Shooting with a truncated series for a quadratic-plus-sextic potential in two dimensions

(a) A particle in two dimensions has H = −∇² + V with V = r⁶/20 + 2r² (ħ²/2m = 1). E₀ is its lowest energy. Enclose E₀ with a few terms of a Taylor series.
(b) As in (a), with V = r⁶/10 + 2r².
(c) As in (a), with V = r⁶ + 2r².

(a) The ground state has no node, so work among radial states. Here ∇²ψ = ψ″ + ψ′/r, with weight r.

Solve (H − E)Pφ = 0 by a series P = Σcₙrⁿ with c₀ = 1, and cut it off, leaving (H − E)Pφ = Rφ. If P > 0 and R ≥ 0, Barta's inequality gives E₀ ≥ E. If R ≤ 0 up to a first zero of P, then Pφ cut off there is a trial state, and E₀ ≤ E.

With E = 14/5 and φ = e^(−3r²/4), n²cₙ = (3n − 29/5)cₙ₋₂ − (1/4)cₙ₋₄ + (1/20)cₙ₋₈. So c₂ = (1/5)/4 = 1/20 and c₄ = (31/100 − 1/4)/16 = 3/800. Stopping there,
  P = 3r⁴/800 + r²/20 + 1 > 0
  R = 3r¹⁰/16000 + r⁸/400 + 157r⁶/3200 + 133r⁴/4000 ≥ 0
so E₀ ≥ 14/5 = 2.8.

With E = 3 and φ = e^(−3r²/4), n²cₙ = (3n − 6)cₙ₋₂ − (1/4)cₙ₋₄ + (1/20)cₙ₋₈. So c₂ = 0/4 = 0 and c₄ = (−1/4)/16 = −1/64. Stopping there,
  P(4) = 1 − 4 < 0
  −R = r¹⁰/1280 − 69r⁶/1280 + 3r⁴/16 = (1/1280)r⁶(r² − 5)² + (1/128)r⁴(r² − 47/10)² + 191r⁴/12800 ≥ 0 up to r = 4
so E₀ ≤ 3.

So 2.800 ≤ E₀ ≤ 3.000, a gap of 6.9% of the zero-point energy. Numerically (uncertified) E₀ ≈ 2.9169. On the same scale the lower bound misses it by 4.0%, and the upper by 2.8%.

(b) With E = 14/5 and φ = e^(−3r²/4), n²cₙ = (3n − 29/5)cₙ₋₂ − (1/4)cₙ₋₄ + (1/10)cₙ₋₈. So c₂ = (1/5)/4 = 1/20 and c₄ = (31/100 − 1/4)/16 = 3/800. Stopping there,
  P = 3r⁴/800 + r²/20 + 1 > 0
  R = 3r¹⁰/8000 + r⁸/200 + 317r⁶/3200 + 133r⁴/4000 ≥ 0
so E₀ ≥ 14/5 = 2.8.

With E = 31/10 and φ = e^(−r²/2), n²cₙ = (2n − 51/10)cₙ₋₂ + cₙ₋₄ + (1/10)cₙ₋₈. So c₂ = (−11/10)/4 = −11/40 and c₄ = (−319/400 + 1)/16 = 81/6400. Stopping there,
  P(3) = 1 − 99/40 + 6561/6400 < 0
  −R = −81r¹⁰/64000 + 11r⁸/400 − 721r⁶/6400 + 12011r⁴/64000 = r⁴(r² − 5/2)²(271/12800 − 81r²/64000) + 57r⁶/51200 + 14169r⁴/256000 ≥ 0 up to r = 3
so E₀ ≤ 31/10 = 3.1.

So 2.80 ≤ E₀ ≤ 3.10, a gap of 10% of the zero-point energy. Numerically (uncertified) E₀ ≈ 2.986. On the same scale the lower bound misses it by 6.2%, and the upper by 3.8%.

(c) With E = 13/4 and φ = e^(−3r²/2), n²cₙ = (6n − 37/4)cₙ₋₂ − 7cₙ₋₄ + cₙ₋₈. So c₂ = (11/4)/4 = 11/16 and c₄ = (649/64 − 7)/16 = 201/1024. Stopping there,
  P = 201r⁴/1024 + 11r²/16 + 1 > 0
  R = 201r¹⁰/1024 + 11r⁸/16 − 383r⁶/1024 + 1795r⁴/4096 = r⁴(r² − 2/3)²(201r²/1024 + 243/256) + 2471r⁶/3072 + 67r⁴/4096 ≥ 0
so E₀ ≥ 13/4 = 3.25.

With E = 4 and φ = e^(−r²/2), n²cₙ = (2n − 6)cₙ₋₂ + cₙ₋₄ + cₙ₋₈. So c₂ = (−2)/4 = −1/2 and c₄ = (−1 + 1)/16 = 0. Stopping there,
  P(2) = 1 − 2 < 0
  −R = r⁸/2 − r⁶ + r⁴/2 = (1/2)r⁴(r² − 1)² ≥ 0 up to r = 2
so E₀ ≤ 4.

So 3.25 ≤ E₀ ≤ 4.00, a gap of 21% of the zero-point energy. Numerically (uncertified) E₀ ≈ 3.595. On the same scale the lower bound misses it by 9.6%, and the upper by 11%.